The Jordan–Wigner solution of the XY model on a pentagon

Each site has a spin ½ with Pauli matrices X, Y, Z, and a string is a product of these. Enclose the lowest eigenvalue E₀ of
  (a) H = −X₁X₂ − X₂X₃ − X₃X₄ − X₄X₅ − X₁X₅ − 3Y₁Y₂ − 3Y₂Y₃ − 3Y₃Y₄ − 3Y₄Y₅ − 3Y₁Y₅
  (b) H = X₁X₂ + X₂X₃ + X₃X₄ + X₄X₅ + X₁X₅ − 3Y₁Y₂ − 3Y₂Y₃ − 3Y₃Y₄ − 3Y₄Y₅ − 3Y₁Y₅

Bounds, including intermediate ones, are rounded outwards (lower ones down, upper ones up). Percentages come from the rounded numbers as printed.

(a) Let aⱼ = Z₁⋯Zⱼ₋₁Xⱼ and bⱼ = Z₁⋯Zⱼ₋₁Yⱼ, which all anticommute and square to 1. The parity Π = Z₁Z₂Z₃Z₄Z₅ commutes with H. Then X₁X₂ = ia₂b₁, X₂X₃ = ia₃b₂, X₃X₄ = ia₄b₃, X₄X₅ = ia₅b₄, X₁X₅ = −ia₁b₅Π, Y₁Y₂ = ia₁b₂, Y₂Y₃ = ia₂b₃, Y₃Y₄ = ia₃b₄, Y₄Y₅ = ia₄b₅, Y₁Y₅ = −ia₅b₁Π. So H = Σ Mⱼₖ iaⱼbₖ in each sector. Rotating the a's and the b's separately makes M diagonal, so the levels are Σ ±ε over its singular values ε. The level −Σε has Π = sign det M, and each change of a sign flips Π.

For Π = 1, M = [[0, −3, 0, 0, 1], [−1, 0, −3, 0, 0], [0, −1, 0, −3, 0], [0, 0, −1, 0, −3], [3, 0, 0, −1, 0]] and MMᵀ = [[10, 0, 3, −3, 0], [0, 10, 0, 3, −3], [3, 0, 10, 0, 3], [−3, 3, 0, 10, 0], [0, −3, 3, 0, 10]], with characteristic polynomial x⁵ − 50x⁴ + 955x³ − 8650x² + 36905x − 59536 = (x − 16)(x² − 17x + 61)². Its roots x = ε² give
  ε² = 16, so ε = 4
  ε² = 17/2 − 3√5/2, so 2.268 < ε < 2.269, twice
  ε² = 17/2 + 3√5/2, so 3.442 < ε < 3.443, twice
As det M = 244, no mode need be excited. The lowest level is at least −2.269 − 2.269 − 3.443 − 3.443 − 4 = −15.424 and at most −15.420.

For Π = −1, M = [[0, −3, 0, 0, −1], [−1, 0, −3, 0, 0], [0, −1, 0, −3, 0], [0, 0, −1, 0, −3], [−3, 0, 0, −1, 0]] and MMᵀ = [[10, 0, 3, 3, 0], [0, 10, 0, 3, 3], [3, 0, 10, 0, 3], [3, 3, 0, 10, 0], [0, 3, 3, 0, 10]], with characteristic polynomial x⁵ − 50x⁴ + 955x³ − 8650x² + 36905x − 59536 = (x − 16)(x² − 17x + 61)². Its roots x = ε² give
  ε² = 16, so ε = 4
  ε² = 17/2 − 3√5/2, so 2.268 < ε < 2.269, twice
  ε² = 17/2 + 3√5/2, so 3.442 < ε < 3.443, twice
As det M = −244, no mode need be excited. The lowest level is at least −2.269 − 2.269 − 3.443 − 3.443 − 4 = −15.424 and at most −15.420.

So −15.424 ≤ E₀ ≤ −15.420, and these bounds do not separate the two parities. The term-by-term bound, −20, is 30% deeper than this lower bound.

(b) For Π = 1, M = [[0, −3, 0, 0, −1], [1, 0, −3, 0, 0], [0, 1, 0, −3, 0], [0, 0, 1, 0, −3], [3, 0, 0, 1, 0]] and MMᵀ = [[10, 0, −3, 3, 0], [0, 10, 0, −3, 3], [−3, 0, 10, 0, −3], [3, −3, 0, 10, 0], [0, 3, −3, 0, 10]], with characteristic polynomial x⁵ − 50x⁴ + 955x³ − 8650x² + 36905x − 58564 = (x − 4)(x² − 23x + 121)². Its roots x = ε² give
  ε² = 4, so ε = 2
  ε² = 23/2 − 3√5/2, so 2.854 < ε < 2.855, twice
  ε² = 23/2 + 3√5/2, so 3.854 < ε < 3.855, twice
As det M = 242, no mode need be excited. The lowest level is at least −2 − 2.855 − 2.855 − 3.855 − 3.855 = −15.42 and at most −15.416.

For Π = −1, M = [[0, −3, 0, 0, 1], [1, 0, −3, 0, 0], [0, 1, 0, −3, 0], [0, 0, 1, 0, −3], [−3, 0, 0, 1, 0]] and MMᵀ = [[10, 0, −3, −3, 0], [0, 10, 0, −3, −3], [−3, 0, 10, 0, −3], [−3, −3, 0, 10, 0], [0, −3, −3, 0, 10]], with characteristic polynomial x⁵ − 50x⁴ + 955x³ − 8650x² + 36905x − 58564 = (x − 4)(x² − 23x + 121)². Its roots x = ε² give
  ε² = 4, so ε = 2
  ε² = 23/2 − 3√5/2, so 2.854 < ε < 2.855, twice
  ε² = 23/2 + 3√5/2, so 3.854 < ε < 3.855, twice
As det M = −242, no mode need be excited. The lowest level is at least −2 − 2.855 − 2.855 − 3.855 − 3.855 = −15.42 and at most −15.416.

So −15.420 ≤ E₀ ≤ −15.416, and these bounds do not separate the two parities. The term-by-term bound, −20, is 30% deeper than this lower bound.